Exactly solvable pieces for the spin-1/2 Heisenberg model on the staggered dimer square lattice, J = (3/4, 1/2, 1)

Spins 1/2 sit on the infinite staggered dimer square lattice. Its 2D cell has two sites (A1, A2), and A2(−1,1) is A2 shifted by (−1,1) cells. Each cell's four bonds form three symmetry classes:
class 1, J₁ = 3/4: A1–A2 (making dimers)
class 2, J₂ = 1/2: A1–A2(−1,1) (making dimers)
class 3, J₃ = 1: A1–A2(−1,0), A1–A2(0,1) (making chains)
H = Σ J Sᵢ·Sⱼ counts each bond once, with ħ = 1. Bound the ground-state energy per site, e.

Decimal bounds are rounded outwards (lower ones down, upper ones up). Gaps and percentages come from the printed numbers.

Let cₖ be the mean of ⟨S·S⟩ over class k. The classes have 1/2, 1/2 and 1 bonds per site, so e = (3/8)c₁ + (1/4)c₂ + c₃. An operator inequality on a small piece, averaged over its symmetry copies, constrains c₁, c₂ and c₃ in any state. Minimizing e under such constraints gives a lower bound. A piece's sites are numbered as listed, and a sum of spins shares its letter with its quantum number.

Single bonds allow −3/4 ≤ c₁, c₂, c₃ ≤ 1/4, so e ≥ −39/32, with the optimum c = (−3/4, −3/4, −3/4).

Stars.
(a) On the three-arm star {A1, A2, A2(−1,0), A2(0,1)}, K = S₂+S₃+S₄ and T = S₁+K give S₁·K = (1/2)T(T+1) − (1/2)K(K+1) − 3/8, with minimum −5/4 at (K, T) = (3/2, 1) (next −3/4 at (1/2, 0), then 1/4 at (1/2, 1)). Its bonds 1–2 (class 1) and 1–3, 1–4 (class 3) give c₁ + 2c₃ ≥ −5/4, which the last optimum's −9/4 violates.
(b) The three-arm star {A1, A2(−1,0), A2(0,1), A2(−1,1)} has the levels of (a). Its bonds 1–4 (class 2) and 1–2, 1–3 (class 3) give c₂ + 2c₃ ≥ −5/4, which the last optimum's −9/4 violates.
(c) On the four-arm star {A1, A2, A2(−1,0), A2(0,1), A2(−1,1)}, K = S₂+S₃+S₄+S₅ and T = S₁+K give S₁·K = (1/2)T(T+1) − (1/2)K(K+1) − 3/8, with minimum −3/2 at (K, T) = (2, 3/2) (next −1 at (1, 1/2), then 0 at (0, 1/2)). Its bonds 1–2 (class 1), 1–5 (class 2) and 1–3, 1–4 (class 3) give c₁ + c₂ + 2c₃ ≥ −3/2, which the last optimum's −3 violates.
By (a), (b) and (c), e = (1/4)(c₁ + 2c₃) + (1/8)(c₂ + 2c₃) + (1/8)(c₁ + c₂ + 2c₃) ≥ −5/16 − 5/32 − 3/16 = −21/32, now at c = (−1/4, −1/4, −1/2).

Complete multipartite pieces.
(d) On the square {A1, A1(1,0), A2, A2(0,1)} (opposite corners first), K = S₁+S₂, L = S₃+S₄ and T = K+L give K·L = (1/2)T(T+1) − (1/2)L(L+1) − (1/2)K(K+1), with minimum −2 at (K, L, T) = (1, 1, 0) (next −1 at (1, 1, 1)). Its bonds 1–3 (class 1), 2–4 (class 2) and 1–4, 2–3 (class 3) give c₁ + c₂ + 2c₃ ≥ −2, which the last optimum's −3/2 satisfies.
They gain nothing, as c = (−1/4, −1/4, −1/2) still satisfies the one inequality kept for these pieces.

Trial states give upper bounds.
Put A2 down and A1 up in every cell. Then 1 of 1, 1 of 1 and 2 of 2 bonds are antiparallel, so c = (−1/4, −1/4, −1/4) and e ≤ −13/32 = −0.40625.
On each antiparallel bond of class 1 or 3, with i up and j down, now apply exp(−2iθ SˣᵢSʸⱼ), and write s = sin θ, u = cos θ. These gates commute, and a partner of spin S shortens a site's mean spin by u^(2S). Summing 2S over a site's partners gives m = 3. With g = uᵐ⁻¹, a gated bond's ⟨S·S⟩ is multiplied by gᵢgⱼ + s(gᵢ + gⱼ), and any other's by u^(2S) for each partner that its ends don't share:
  c₁ = −(1/4)u⁴ − (1/2)su²
  c₂ = −(1/4)u⁶
  c₃ = −(1/4)u⁴ − (1/2)su²
At s = 0.31, c ≈ (−0.34436, −0.18463, −0.34436) and e ≤ −0.5196.
Or isolate the bond {A1, A2(−1,0)}, repeated in every cell. Rotation-averaged ground states make all other bonds vanish. So e ≤ (−3/4)/2 = −3/8 = −0.375.

Each row keeps the pieces above it, except in the last column. Gaps run from the exact fractions above to the −0.5196 of the gated state, relative to its magnitude.
pieces added | inequalities kept for these pieces (the strongest for each left side) | e ≥ | gap | e ≥ from these and single bonds
single bonds | 6 | −1.2188 | 135% | −1.2188
stars | 8 | −0.6563 | 26% | −0.6563
complete multipartite pieces | 1 | −0.6563 | 26% | −0.9688
The last column also rests on:
  for complete multipartite pieces, e = (1/8)c₁ + (1/2)c₃ + (1/4)(c₁ + c₂ + 2c₃) ≥ −3/32 − 3/8 − 1/2 = −31/32
Of the inequalities kept in all rows together, five aren't printed above, as no bound in the table needs them.

So −0.6563 ≤ e ≤ −0.5196. The gated state leaves slack 0.2169 in (a), 0.3767 in (b) and 0.2823 in (c). Multiplied by 1/4, 1/8 and 1/8, that is 40%, 34% and 26% of the gap of 0.1367. With e ≤ −0.5196, the inequalities above force c₃ ≤ −0.101.

Varying J₁ alone also uses:
  2c₃ ≥ −1, from equal weights on the two-arm star {A1, A2(−1,0), A2(0,1)}
The bound is then a broken line:
J₁ | optimal c | e ≥
0 to 1 | (−1/4, −1/4, −1/2) | −9/16 − (1/8)J₁
1 to 2 | (−3/4, −1/4, −1/4) | −5/16 − (3/8)J₁